Carrying a lower bound's operators from one geometry to the next: 5 electrons in 5 orbitals of the vinoxy radical

The vinoxy radical (C₂H₃O, SMILES [CH2]C=O, with its heavy atoms numbered from the left). Bond lengths in Å: C1–C2 1.41; C2–O 1.23. We keep 5 electrons in 5 localized ROHF/6-31G orbitals of the doublet, and freeze the other 18. Filled in the mean field: 1 = σ(C2–O), 2 = π(C2–O). Half filled: 3 = p(C1) − p(O). Empty: 4 = π*(C1–C2–O), 5 = σ*(C2–O).

Let a_p and b_p remove an up and a down electron from orbital p, and E_pq = a_p†a_q + b_p†b_q. Then H = Σ h_pq E_pq + ½ Σ (pq|rs) (E_pq E_rs − δ_qr E_ps) is defined by these rounded integrals, with h_pq = h_qp and (pq|rs) = (qp|rs) = (rs|pq). Any others are set to zero. That can drop small repulsion integrals. With that and the rounding, this H is only a model of the active space. Energies are in millihartree.
h11 = −3562, h22 = −2485, h33 = −1591, h44 = −1958, h55 = −1940, h15 = 209, h23 = 190, h24 = −105, h34 = 325
(11|11) = 892, (11|22) = 602, (11|33) = 315, (11|44) = 542, (11|55) = 759, (22|22) = 535, (22|33) = 308, (22|44) = 485, (22|55) = 556, (33|33) = 479, (33|44) = 354, (33|55) = 319, (44|44) = 515, (44|55) = 536, (55|55) = 704
(12|12) = 67, (13|13) = 7, (14|14) = 24, (15|15) = 178, (23|23) = 56, (24|24) = 134, (25|25) = 30, (34|34) = 73, (35|35) = 5, (45|45) = 39
(11|15) = −95, (11|23) = −89, (11|24) = 41, (11|34) = −107, (22|15) = −63, (22|23) = −76, (22|24) = 51, (22|34) = −92, (33|15) = 7, (33|23) = 45, (33|34) = 73, (44|15) = 10, (44|23) = −21, (44|24) = −30, (44|34) = −55, (55|15) = −56, (55|23) = −65, (55|24) = 15, (55|34) = −95
(12|13) = −17, (12|14) = 4, (12|25) = −4, (12|35) = 15, (12|45) = −44, (13|14) = −8, (13|25) = 9, (13|35) = −5, (13|45) = 9, (14|25) = −26, (14|35) = 4, (14|45) = 7, (15|23) = 61, (15|24) = −117, (15|34) = 32, (23|24) = −64, (23|34) = 49, (24|34) = −22, (25|35) = −5, (25|45) = −6, (35|45) = −11

E₀ is the lowest energy of this finite-basis H for 5 electrons with total spin 1/2. ⟨H⟩ is linear in the moments γ_pq = ⟨E_pq⟩ and Γ(pq|rs) = ⟨E_pq E_rs⟩ − δ_qr γ_ps, the spin-free one- and two-electron reduced density matrices (RDMs). As H is real, we can take the state to be real, with γ_pq = γ_qp and Γ(pq|rs) = Γ(rs|pq) = Γ(qp|sr). Minimizing ⟨H⟩ over all values of the moments that meet a chosen set of necessary conditions is a semidefinite program, and gives a lower bound (the variational 2-RDM method, or bootstrap).

Our operators are the excitations E_pq, the triplet excitations M_pq = √6 b_p†a_q, the singlet pairs S_pq = b_q a_p + b_p a_q, the triplet pairs T_pq = √6 a_q a_p, the hole pairs S† and T†, and c_p = √2 a_p and c†. The square roots only clear fractions. Averaging a state over all directions of its spin leaves γ and Γ unchanged, so we always do so, for trial states too. Then γ and Γ determine the averages of our operators' products. Normal ordering gives
⟨E_pq†E_rs⟩ = δ_pr γ_qs + Γ(qp|rs)
⟨M_pq†M_rs⟩ = 3δ_pr γ_qs − Γ(qp|rs) − 2Γ(qs|rp)
⟨S_pq†S_rs⟩ = Γ(pr|qs) + Γ(ps|qr)
⟨T_pq†T_rs⟩ = Γ(pr|qs) − Γ(ps|qr)
For holes, add 2δ_pq w_rs + 2δ_rs w_pq − δ_ps w_rq − δ_rq w_ps to each Γ(pq|rs), where w = δ − γ.

The N-representability conditions that we impose are:
- Sum rules, two for the number of electrons and one for the total spin: Σ γ_pp = 5, Σ_r Γ(pq|rr) = 4γ_pq and Σ Γ(pq|qp) = −4.
- Box bounds: 0 ≤ γ_pp ≤ 2, 0 ≤ Γ(pp|qq) ≤ 4, and any other γ is within ±1 and Γ within ±2.
- ⟨A†A⟩ ≥ 0 for each single operator A above.
- The square O†O has ⟨O†O⟩ ≥ 0 for every real combination O of the operators in a chosen basis, so that their moment matrix ⟨A†B⟩ is positive semidefinite. It has a block for each type of operator, and the constant 1 counts as type E. Complete blocks give the P (S, T), Q (S†, T†) and G (E, M) conditions.

This H is small enough to diagonalize, so we do that first. To make a trial state, we take the main kets of the exact lowest state, and optimize and round their amplitudes. This trial state, which we don't normalize, gives an upper bound. In its kets, pq creates the singlet pair a_p†b_q† + a_q†b_p†, pp creates a_p†b_p†, and a lone p creates a_p†.
ψ = 200|11 22 3⟩ − 29|11 44 3⟩ + 27|11 34 2⟩ − 21|11 33 2⟩ − 15|11 33 4⟩ − 11|22 55 3⟩ + 8|11 24 3⟩ + 6|15 24 3⟩ − 4|12 45 3⟩ + 4|15 33 2⟩ − 3|11 55 3⟩ − 2|12 33 5⟩ + 2|13 22 5⟩ − 2|15 22 4⟩ + 2|44 55 3⟩ + |15 44 3⟩ + |23 55 4⟩
Its energy is U ≈ −8866.023, and its correlation energy, counted from its first ket, is 65. The orbitals hold 1.99, 1.90, 1.02, 0.08 and 0.02 electrons, each rounded separately. By the gap we mean U minus the lower bound, and by a gain or loss a rise or fall of the lower bound. We also solve with complete blocks beforehand, and use that bound and E₀ to judge our progress and decide when to stop.

We start from the 69 operators that come nearest to annihilating ψ, and add 5 by a quick search that, after each solve, takes the candidate with the highest estimated gain per operator. That gives this basis:
Block E: all but the constant, E11, E22, E31, E42, E43 and E53
Block M: all but M31, M32, M33, M41, M43, M51, M52 and M53
Block S: all but S11, S12, S13, S22 and S23
Block S†: all but S34†, S35†, S44†, S45† and S55†
Block T: all but T12, T13 and T23
Block T†: all but T34†, T35† and T45†
Block c: c4, c5
Block c†: c1†, c2†
The bound is then −9047.1.

At each step we look for single operators or small groups that would rule out the current minimizer, and shortlist them, mainly by cheap estimates that use ψ. We try each candidate by solving again, and keep the one that raises the bound most per operator. Those that we show or work through are picked afterwards: the winner, and a sample that favours large gains and violations. Choices are made before rounding, and ties or very near ties are broken arbitrarily. Gains, losses and computed bounds follow from the rounded gaps, so a very small gain or loss shows as zero. Moments, matrix entries, weights and other diagnostics are each rounded from unrounded values, so they can disagree in the last digits, or show as zero when small. Numbers are computed in floating point unless they are called proved. Proved bounds are rounded outwards, and the windows between them come from the printed numbers, as do percentages. By the minimizer we mean the optimal moments, taken near their analytic centre if they aren't unique.

In tables, O combines the new operators, and perhaps some already in the basis, so that its square has a negative average at the minimizer.

Steps 1 and 2, showing only what we keep:
step | gap | add | O | ⟨O†O⟩ | in ψ | gain
1 | 181.1 | E42 | E15 − 0.4 E42 | −0.30 | 0.20 | 77.0
2 | 104.1 | M33 | M15 + 0.7 M33 | −4.3 | 1.4 | 33.6

The dual solution is a certificate: it writes ⟨H⟩ as the bound plus nonnegative terms, such as weighted squares. A term's slack is its value in ψ, so the slacks add up to the gap and show where the bound, or ψ, falls short. In a tight certificate, an operator's square can therefore have a large weight only if the operator nearly annihilates ψ. A certificate's split into squares isn't unique, so squares that we quote in different places can come from different splits. If a square averages to −v at the minimizer, forcing it up to zero should raise the bound by about kv²/2, where k is its stiffness. A new operator often gains more than that, since it allows other squares too. One extra solve gives the stiffness of every square: 1/k = gᵀ(∇²Φ)⁻¹g, where g is the gradient of that average with respect to the independent moments, and Φ = −μ Σ log det is the interior-point solver's barrier, summed over the blocks and scalar inequalities, at the central path's point with μ = gap/200.

Step 3. The gap is 70.5. We try 31 candidates, and show 7.
Terms with most slack, taking at most one from each block: the square of E15 − 0.6 E24 + 0.49 E34 + 0.32 E51 + … with weight 227 has 30; the square of M34 − 0.73 M11 − 0.65 M55 − 0.27 M33 + … with weight 13 has 6.
add | lowest eigenvector of the enlarged matrix | eigenvalue −v | eigenvector's square in ψ | k | kv²/2 | gain
1 | 0.5 E34 + 0.5 E15 + 0.4 E33 − 0.5 + … | −0.10 | 0.088 | 2800 | 14 | 19.1
E43 | 0.8 E15 + 0.4 E43 + 0.4 E23 − 0.1 E44 + … | −0.32 | 0.14 | 330 | 17 | 21.7
M41 | 0.8 M35 + 0.4 M14 − 0.2 M41 − 0.2 M25 + … | −0.35 | 0.34 | 96 | 5.9 | 10.9
M52 | 0.7 M25 + 0.4 M13 − 0.4 M14 − 0.1 M52 + … | −0.064 | 0.064 | 390 | 0.8 | 1.3
M53 | 0.9 M14 − 0.3 M53 + 0.1 M54 + 0.08 M13 + … | −0.45 | 0.38 | 57 | 5.8 | 10.8
S34† | 0.6 S33† + 0.6 S23† + 0.5 S34† − 0.2 S11† + … | −0.31 | 0.10 | 220 | 11 | 14.4
T35†, T45† | 0.9 T13† − 0.4 T12† − 0.1 T14† − 0.1 T35† + … | −0.084 | 0.11 | 570 | 2.0 | 4.3
We keep E43, which moves an electron from p(C1) − p(O) to π*(C1–C2–O). To see why E23 and E43 go together, note that E23|11 34 2⟩ = −E43|11 22 3⟩ and E23|11 24 3⟩ = −E43|11 22 3⟩. In ψ, |11 34 2⟩, |11 24 3⟩ and |11 22 3⟩ have amplitudes 27, 8 and 200, so they cancel in E23 + 0.17 E43. Its square averages to 0.035 in ψ, against 0.074 for E23 alone. The new certificate has E43 in the square of E15 + 0.6 E23 − 0.56 E24 + 0.19 E43 + …, with weight 121, and its cross terms with E43 supply 46 of the coefficient 64 of Γ(15|34) in ⟨H⟩.

Step 4. The gap is 48.8. We try 31 candidates, and show 9.
Slack in each block or other part of the certificate, leaving out any that rounds to zero: E 28.2, M 8.4, S 2.8, S† 6.7, T 1.1, T† 1.6.
Terms with most slack: the square of E15 − 0.39 E24 + 0.19 E23 − 0.18 E42 + … with weight 467 has 13; the square of M24 + 0.88 M34 − 0.54 M11 − 0.43 M55 + … with weight 13 has 4.2.
add | eigenvector | −v | in ψ | k | kv²/2 | gain
1 | 0.5 E33 + 0.4 E15 + 0.4 E34 − 0.5 + … | −0.12 | 0.038 | 2700 | 19 | 19.1
E11 | 0.6 E33 + 0.4 E34 + 0.4 E15 − 0.3 E11 + … | −0.16 | 0.054 | 1100 | 14 | 18.9
E22 | 0.5 E33 + 0.4 E15 + 0.4 E34 − 0.4 E22 + … | −0.21 | 0.087 | 570 | 13 | 17.4
M43 | 0.5 M15 + 0.5 M34 + 0.4 M23 − 0.2 M43 + … | −0.069 | 0.26 | 210 | 0.5 | 0.9
M51 | 0.9 M15 + 0.3 M23 + 0.2 M34 − 0.2 M51 + … | −0.14 | 0.14 | 350 | 3.4 | 5.7
S11 | 0.9 S55 + 0.2 S44 − 0.2 S34 + 0.2 S11 + … | −0.10 | 0.064 | 750 | 3.8 | 5.4
S23 | 0.7 S34 + 0.5 S33 + 0.3 S23 − 0.3 S55 + … | −0.13 | 0.10 | 260 | 2.2 | 5.0
S34† | 0.6 S33† + 0.5 S23† + 0.4 S34† − 0.3 S22† + … | −0.27 | 0.11 | 170 | 6.2 | 11.0
T23 | 0.7 T24 − 0.5 T15 − 0.4 T34 − 0.2 T23 | −0.017 | 0.084 | 550 | 0.1 | 0.5
We keep the constant.

Step 5. The gap is 29.71. We try 33 candidates, and show 10.
Slack by part: E 21.2, M 3.6, S 1.2, S† 1.8, T 0.9, T† 1.0.
Terms with most slack: the square of E15 − 0.34 E24 + 0.18 E23 − 0.18 + … with weight 576 has 8; the square of M15 − 0.75 M24 + 0.18 M11 + 0.17 M55 + … with weight 46 has 2.3.
(a) The minimizer has Γ(25|25) = −0.21 (−0.03 in ψ; coefficient 30 in ⟨H⟩, counting every term with this moment), Γ(22|22) = 1.79, Γ(24|24) = −0.30, Γ(44|44) = 0.05, Γ(45|45) = 0.002 and Γ(55|55) = 0.000. For O = S55 + 0.7 S44 + 0.2 S22,
⟨O†O⟩ = 2Γ(55|55) + 0.98Γ(44|44) + 0.08Γ(22|22) + 2.8Γ(45|45) + 0.8Γ(25|25) + 0.56Γ(24|24) = 0.000 + 0.049 + 0.143 + 0.006 − 0.168 − 0.168 = −0.138, against 0.038 in ψ.
Adding S22 would give the enlarged matrix the lowest eigenvalue −0.11, whose eigenvector's square has stiffness 330, which suggests a gain of 2.0. It gains 2.61.
(b) The minimizer has Γ(15|15) = −0.25 (−0.11 in ψ; coefficient 178 in ⟨H⟩), Γ(11|11) = 1.950 (1.977 in ψ), γ11 = 1.975 and γ55 = 0.03. For O = S11† + 0.1 S55†,
⟨O†O⟩ = [4 − 4γ11 + 2Γ(11|11)] + 0.01[4 − 4γ55 + 2Γ(55|55)] + 0.4Γ(15|15) = 0.000 + 0.039 − 0.100 = −0.061, against 0.0088 in ψ.
Adding S55† would give eigenvalue −0.092 and stiffness 850, so we expect 3.6. It gains 7.01.
(c) The minimizer has Γ(11|55) = 0.023 (0.010 in ψ), γ55 = 0.025 and Γ(15|51) = 0.02. For O = M15 − 0.1 M51,
⟨O†O⟩ = [3γ55 − 2Γ(11|55) − Γ(15|51)] + 0.01[3γ11 − 2Γ(11|55) − Γ(15|51)] + 0.6Γ(15|15) = 0.009 + 0.059 − 0.150 = −0.082, against 0.016 in ψ.
Adding M51 would give eigenvalue −0.11 and stiffness 750, so we expect 4.5. It gains 6.47.
Gains from other candidates: E31 → 1.72; M52 → 2.55; S11 → 5.53; S11, S22 and S23 → 9.97; S34† → 1.23; S35† → 0.38; S44† and S55† → 8.61.
We keep S55†, which puts a singlet pair into σ*(C2–O). Note that S11†|22 55 3⟩ = S55†|11 22 3⟩. These kets have amplitudes −11 and 200 in ψ, so they cancel in S11† + 0.055 S55†. Its square averages to 0.00035 in ψ, against 0.012 for S11† alone. The new certificate has S55† in the square of S11† + 0.09 S22† + 0.09 S55† − 0.06 S15† + …, with weight 172, and its cross terms with S55† supply 60 of the coefficient 178 of Γ(15|15) in ⟨H⟩.

With 5 operators added, the gap is 22.70. We stop here, and accept this gap against the 8.09 that complete blocks would leave. We try removing each operator in turn, and drop 27 that add little. We keep these, with a gap of 24.48:
Block E: all but E11, E22, E31 and E53
Block M: all but M14, M21, M31, M32, M35, M41, M43, M51, M52, M53 and M54
Block S: S33, S34, S44
Block S†: S11†, S22†, S23†, S33†, S55†
Block T: T15, T24
Block T†: all but T12†, T34†, T35† and T45†

The sum-of-squares certificate for the conditions that we chose, rounded to rational numbers and verified in exact arithmetic, proves E₀ ≥ −8890.50. These are some of its main squares:
weight | operator | slack
620 | E15 − 0.2 E24 − 0.14 E42 − 0.1 + … | 2.7
182 | E24 − 0.26 E23 − 0.19 E44 + 0.18 + … | 2.0
107 | E33 + 0.83 E34 + 0.62 E23 − 1.04 + … | 1.2
34 | M24 − 0.53 M15 − 0.22 M23 − 0.17 M42 + … | 1.8
Note that E15|15 24 3⟩ = 2 E42|11 22 3⟩ and E15|12 45 3⟩ = −E42|11 22 3⟩. In ψ, |15 24 3⟩, |12 45 3⟩ and |11 22 3⟩ have amplitudes 6, −4 and 200, so they cancel in E15 − 0.08 E42. Its square averages to 0.0088 in ψ, against 0.021 for E15 alone.
Since E24 takes an electron from the nearly empty π*(C1–C2–O), it nearly annihilates ψ, and its square averages to only 0.059 there.
Since E34 takes an electron from the nearly empty π*(C1–C2–O), it nearly annihilates ψ, and its square averages to only 0.072 there.

With the trial state, we have proved −8890.50 ≤ E₀ ≤ −8866.02, a window of 24.48, or 38% of ψ's correlation energy. Our earlier diagonalization gave E₀ ≈ −8867.12, so the lower bound is off by 23.38 and the upper by 1.10.

The next geometry: 5 electrons in 5 orbitals of the vinoxy radical with its C2–O bond stretched to 1.65 Å. The orbitals are now 1 = σ(C2–O), 2 = π(C1–C2), 3 = p(O), 4 = π*(C1–C2), 5 = σ*(C2–O). We number each geometry's orbitals to match the last as well as we can, by their names, integrals and mean-field density, and carry each operator over by those numbers. H now has these integrals:
h11 = −2647, h22 = −1742, h33 = −2237, h44 = −1484, h55 = −1967, h15 = 114, h23 = −143, h24 = 228, h34 = −71
(11|11) = 681, (11|22) = 334, (11|33) = 588, (11|44) = 340, (11|55) = 617, (22|22) = 432, (22|33) = 256, (22|44) = 450, (22|55) = 375, (33|33) = 779, (33|44) = 255, (33|55) = 520, (44|44) = 491, (44|55) = 389, (55|55) = 624
(12|12) = 13, (13|13) = 37, (14|14) = 12, (15|15) = 186, (23|23) = 19, (24|24) = 138, (25|25) = 15, (34|34) = 14, (35|35) = 22, (45|45) = 19
(11|15) = −78, (11|23) = 51, (11|24) = −89, (11|34) = 40, (22|15) = 75, (22|23) = −28, (22|24) = −16, (22|34) = −15, (33|15) = −187, (33|23) = 81, (33|24) = −38, (33|34) = 68, (44|15) = 85, (44|23) = −33, (44|34) = −20, (55|15) = −9, (55|23) = 32, (55|24) = −107, (55|34) = 34
(12|13) = 11, (12|14) = −11, (12|25) = 12, (12|35) = −5, (12|45) = −14, (13|14) = −2, (13|35) = −26, (13|45) = −8, (14|25) = −12, (14|45) = 14, (15|23) = −35, (15|24) = −41, (15|34) = −25, (23|24) = −17, (23|34) = 14, (24|34) = −25, (25|35) = 2, (25|45) = −15, (35|45) = 4

As before, we first diagonalize H, solve with complete blocks, and make a trial state:
ψ = 100|11 22 3⟩ − 22|11 44 3⟩ − 14|22 55 3⟩ − 10|11 23 4⟩ − 7|11 33 2⟩ − 5|11 33 4⟩ − 5|11 44 2⟩ − 5|22 35 1⟩ − 4|11 22 4⟩ − 4|11 24 3⟩ − 4|15 33 2⟩ − 3|12 45 3⟩ + 3|44 55 3⟩ + 2|15 22 4⟩ + |23 55 4⟩
Its energy is U ≈ −7028.679, and its correlation energy, counted from its first ket, is 69. The orbitals hold 1.95, 1.88, 1.01, 0.12 and 0.05 electrons, each rounded separately.

With the same 52 operators, the bound is −7433 and the gap is 404. This is what removing some of them would lose, for the last H and for this one:
operator | loss before | loss now
E33 | 147.1 | 991
E51 | 26.0 | 146
E52 | 42.7 | 1
M13 | 1.29 | 29
M15 | 149.6 | 541
M23 | 1.31 | 19
M34 | 0.45 | 16
S34 | 2.40 | 2
S23† | 1.14 | 33

Step 1. The gap is 404. We try 34 candidates, and show 8.
Slack by part: box bounds 32, single operators 45, E 203, M 87, S 4, S† 24, T 2, T† 7.
Terms with most slack: the square of E24 + 0.95 E42 + 0.92 E33 − 1.52 + … with weight 53 has 99; the square of M22 − 0.78 M42 + 0.58 M33 + 0.49 M23 + … with weight 14 has 57; 17Γ(22|22) has 32.
(a) The minimizer has Γ(22|22) = 0 (1.85 in ψ), Γ(22|24) = −0.87 (0.02 in ψ; coefficient −32 in ⟨H⟩), γ22 = 0.97, γ24 = 0.04, γ44 = 0.99, Γ(22|44) = 0.00 and Γ(24|42) = 0.00. For O = S22† + S24†,
⟨O†O⟩ = [4 − 4γ22 + 2Γ(22|22)] + [2 − γ22 − γ44 + Γ(22|44) + Γ(24|42)] + 2[2Γ(22|24) − 2γ24] = 0.12 + 0.04 − 3.64 = −3.48, against 0.20 in ψ.
Adding S24† would give eigenvalue −2.1 and stiffness 120, so we expect 265. It gains 123.
(b) The minimizer has Γ(11|33) = 0.80 (1.96 in ψ) and γ33 = 1.36 (1.01 in ψ). For A = T13†, B = T14† and C = T45†,
⟨A†A⟩ = 6 − 3γ11 − 3γ33 + Γ(11|33) − Γ(13|31) = 0.098
⟨A†B⟩ = −3γ34 + Γ(11|34) − Γ(13|41) = −0.47, ⟨B†B⟩ = 6 − 3γ11 − 3γ44 + Γ(11|44) − Γ(14|41) = 2.52
⟨A†C⟩ = Γ(14|35) − Γ(15|34) = 0.31, ⟨B†C⟩ = 3γ15 + Γ(14|45) − Γ(15|44) = 0.31, ⟨C†C⟩ = 6 − 3γ44 − 3γ55 + Γ(44|55) − Γ(45|54) = 1.79
So O = A + 0.2B − 0.2C has ⟨O†O⟩ = −0.066, against 0.31 in ψ.
Adding T45† would give eigenvalue −0.077 and stiffness 160, so we expect less than 1. It gains 1.
(c) The minimizer has Γ(11|44) = 1.84 (0.22 in ψ) and Γ(11|11) = 0.04 (1.94 in ψ). For A = E11, B = E44 and C = E15,
⟨A†A⟩ = γ11 + Γ(11|11) = 1.06
⟨A†B⟩ = Γ(11|44) = 1.84, ⟨B†B⟩ = γ44 + Γ(44|44) = 1.08
⟨A†C⟩ = γ15 + Γ(11|15) = 1.39, ⟨B†C⟩ = Γ(15|44) = 0.29, ⟨C†C⟩ = γ55 + Γ(15|51) = 0.65
So O = A − 0.7B − 0.6C has ⟨O†O⟩ = −2.2, against 3.6 in ψ.
Adding E11 would give eigenvalue −2.1 and stiffness 110, so we expect 243. It gains 369.
Gains from other candidates: E22 → 369; M21 → 48; S22 → 74; S55 → 0; S15† → 113.
We keep E11, which counts the electrons in σ(C2–O). The sum E11 + E55 counts the electrons in σ(C2–O) and σ*(C2–O) together, and that number fluctuates much less than its parts: its variance is 0 in ψ, against 0.084 for E11 alone. The new certificate has E11 in the square of E11 + 0.86 E55 + 0.78 E33 − 2.78 + …, with weight 292.

With 1 operator added, the gap is 35.0. We stop here, and accept this gap against the 12.74 that complete blocks would leave. We try removing each operator in turn, and drop 14 that add little. We keep these, with a gap of 36.0:
Block E: all but E22, E31 and E53
Block M: M11, M15, M22, M23, M24, M33, M34, M42, M44, M55
Block S: S44
Block S†: S11†, S22†, S23†, S33†, S55†

The sum-of-squares certificate for the conditions that we chose, rounded to rational numbers and verified in exact arithmetic, proves E₀ ≥ −7064.7. These are some of its main squares:
weight | operator | slack
350 | E15 − 0.56 E33 − 0.4 E11 + 1.33 + … | 5.0
240 | E11 + 0.93 E55 + 0.63 E33 − 2.64 + … | 1.1
161 | E24 + 0.27 E42 − 0.14 E34 − 0.12 E32 + … | 1.7
20 | M24 − 0.5 M44 − 0.36 M22 + 0.24 M55 + … | 1.3
The sum E11 + E55 counts the electrons in σ(C2–O) and σ*(C2–O) together, and that number fluctuates much less than its parts: its variance is 0 in ψ, against 0.084 for E55 alone.

With the trial state, we have proved −7064.7 ≤ E₀ ≤ −7028.6, a window of 36.1, or 52% of ψ's correlation energy. Our earlier diagonalization gave E₀ ≈ −7030.4, so the lower bound is off by 34.3 and the upper by 1.8.

The next geometry: 5 electrons in 5 orbitals of the vinoxy radical with its C2–O bond stretched to 1.90 Å. H now has these integrals:
h11 = −2326, h22 = −1656, h33 = −2145, h44 = −1414, h55 = −1896, h15 = 105, h23 = −75, h24 = 199, h34 = −37
(11|11) = 599, (11|22) = 303, (11|33) = 565, (11|44) = 310, (11|55) = 551, (22|22) = 438, (22|33) = 222, (22|44) = 454, (22|55) = 363, (33|33) = 804, (33|44) = 223, (33|55) = 484, (44|44) = 492, (44|55) = 378, (55|55) = 582
(12|12) = 10, (13|13) = 31, (14|14) = 11, (15|15) = 184, (23|23) = 6, (24|24) = 143, (25|25) = 13, (34|34) = 5, (35|35) = 19, (45|45) = 17
(11|15) = −78, (11|23) = 27, (11|24) = −79, (11|34) = 23, (22|15) = 86, (22|23) = −20, (22|24) = −10, (22|34) = −11, (33|15) = −200, (33|23) = 47, (33|24) = −38, (33|34) = 44, (44|15) = 94, (44|23) = −22, (44|24) = 2, (44|34) = −13, (55|15) = 8, (55|23) = 14, (55|24) = −104, (55|34) = 18
(12|13) = 6, (12|14) = −9, (12|25) = 10, (12|35) = −3, (12|45) = −12, (13|14) = −2, (13|35) = −23, (13|45) = −5, (14|25) = −11, (14|45) = 12, (15|23) = −20, (15|24) = −41, (15|34) = −16, (23|24) = −10, (23|34) = 5, (24|34) = −15, (25|45) = −14, (35|45) = 2

As before, we first diagonalize H, solve with complete blocks, and make a trial state:
ψ = 100|11 22 3⟩ − 24|11 44 3⟩ − 20|22 55 3⟩ − 7|22 35 1⟩ + 5|44 55 3⟩ − 4|12 45 3⟩ − 3|11 23 4⟩ − 3|11 33 2⟩ − 3|11 33 4⟩ − 3|11 44 2⟩ − 3|15 33 2⟩ + 2|35 44 1⟩
Its energy is U ≈ −6421.691, and its correlation energy, counted from its first ket, is 79. The orbitals hold 1.91, 1.88, 1.00, 0.12 and 0.09 electrons.

With the same 39 operators, the bound is −6461.0 and the gap is 39.3. This is what removing some of them would lose, for the last H and for this one:
operator | loss before | loss now
E11 | 472 | 584
E12 | 28.7 | 17.3
E42 | 47.7 | 39.6
E44 | 4.3 | 3.2
E51 | 57.5 | 84.5
E54 | 61.8 | 51.3
S22† | 4.2 | 2.3
S23† | 2.7 | 0.5
S33† | 123.1 | 102.2

Step 1. The gap is 39.3. We try 22 candidates, and show 8.
Slack by part: E 20.1, M 17.4, S† 1.8.
(a) The minimizer has Γ(14|35) = 0.33 (0.00 in ψ; coefficient 0 in ⟨H⟩) and Γ(15|15) = −0.50 (−0.38 in ψ; coefficient 184 in ⟨H⟩). For A = M15, B = M34 and C = M51,
⟨A†A⟩ = 3γ55 − 2Γ(11|55) − Γ(15|51) = 0.39
⟨A†B⟩ = −2Γ(13|45) − Γ(15|43) = 0.07, ⟨B†B⟩ = 3γ44 − 2Γ(33|44) − Γ(34|43) = 0.19
⟨A†C⟩ = −3Γ(15|15) = 1.51, ⟨B†C⟩ = −2Γ(14|35) − Γ(15|34) = −0.78, ⟨C†C⟩ = 3γ11 − 2Γ(11|55) − Γ(15|51) = 5.48
So O = A − 0.9B − 0.4C has ⟨O†O⟩ = −0.47, against 0.39 in ψ.
Adding M51 would give eigenvalue −0.33 and stiffness 57, so we expect 3.1. It gains 10.3.
(b) The minimizer has Γ(13|35) = 0.51 (0.09 in ψ; coefficient −46 in ⟨H⟩), Γ(11|33) = 1.83, Γ(13|31) = −0.96, Γ(15|33) = 0.04, Γ(33|55) = 0.20 and Γ(35|53) = −0.07. For O = S35 − 0.5 S13,
⟨O†O⟩ = [Γ(33|55) + Γ(35|53)] + 0.25[Γ(11|33) + Γ(13|31)] − [Γ(13|35) + Γ(15|33)] = 0.130 + 0.218 − 0.550 = −0.202, against 0.15 in ψ.
Adding S13 and S35 would give eigenvalue −0.15 and stiffness 430, so we expect 4.8. They gain 3.9, though neither helps alone.
Gains from other candidates: E31 → 8.5; E53 → 8.5; S15† → 2.8; S24† → 0.2; S34† and S44† → 3.0; T15† and T24† → 0.6.
We keep M51, which moves an electron from σ(C2–O) to σ*(C2–O) and flips its spin. Note that M15|22 55 3⟩ = −M51|11 22 3⟩. These kets have amplitudes −20 and 100 in ψ, so they cancel in M15 − 0.2 M51. Its square averages to 0.025 in ψ, against 0.25 for M15 alone. The new certificate has M51 in the square of M15 − 0.25 M55 + 0.25 M33 − 0.19 M51 + …, with weight 55, and its cross terms with M51 supply 62 of the coefficient 184 of Γ(15|15) in ⟨H⟩.

With 1 operator added, the gap is 28.97. We stop here, and accept this gap against the 12.53 that complete blocks would leave. We try removing each operator in turn, and drop M22, M23, S44 and S23†, which add little. The gap is then 30.0.

The sum-of-squares certificate for the conditions that we chose, rounded to rational numbers and verified in exact arithmetic, proves E₀ ≥ −6451.7. These are some of its main squares:
weight | operator | slack
365 | E33 + 0.67 E11 − 0.58 E15 − 2.3 + … | 4.2
186 | E24 − 0.33 E55 − 0.31 E15 + 0.46 + … | 1.4
97 | E11 + 0.98 E55 − 0.22 E15 − 2 + … | 0.1
55 | M15 − 0.32 M55 + 0.26 M33 − 0.19 M11 + … | 6.9

With the trial state, we have proved −6451.7 ≤ E₀ ≤ −6421.6, a window of 30.1, or 38% of ψ's correlation energy. Our earlier diagonalization gave E₀ ≈ −6423.2, so the lower bound is off by 28.5 and the upper by 1.6.

Here is a summary, with the gap that each H has if we give it the final basis, or complete blocks:
C2–O in Å | gap at first | added | dropped | kept | gap then | with the final basis | with complete blocks
1.23 | 181.1 | 5 | 27 | 52 | 24.48 | 31.3 | 8.09
1.65 | 404 | 1 | 14 | 39 | 36.0 | 30.7 | 12.74
1.9 | 39.3 | 1 | 4 | 36 | 30.0 | 30.0 | 12.53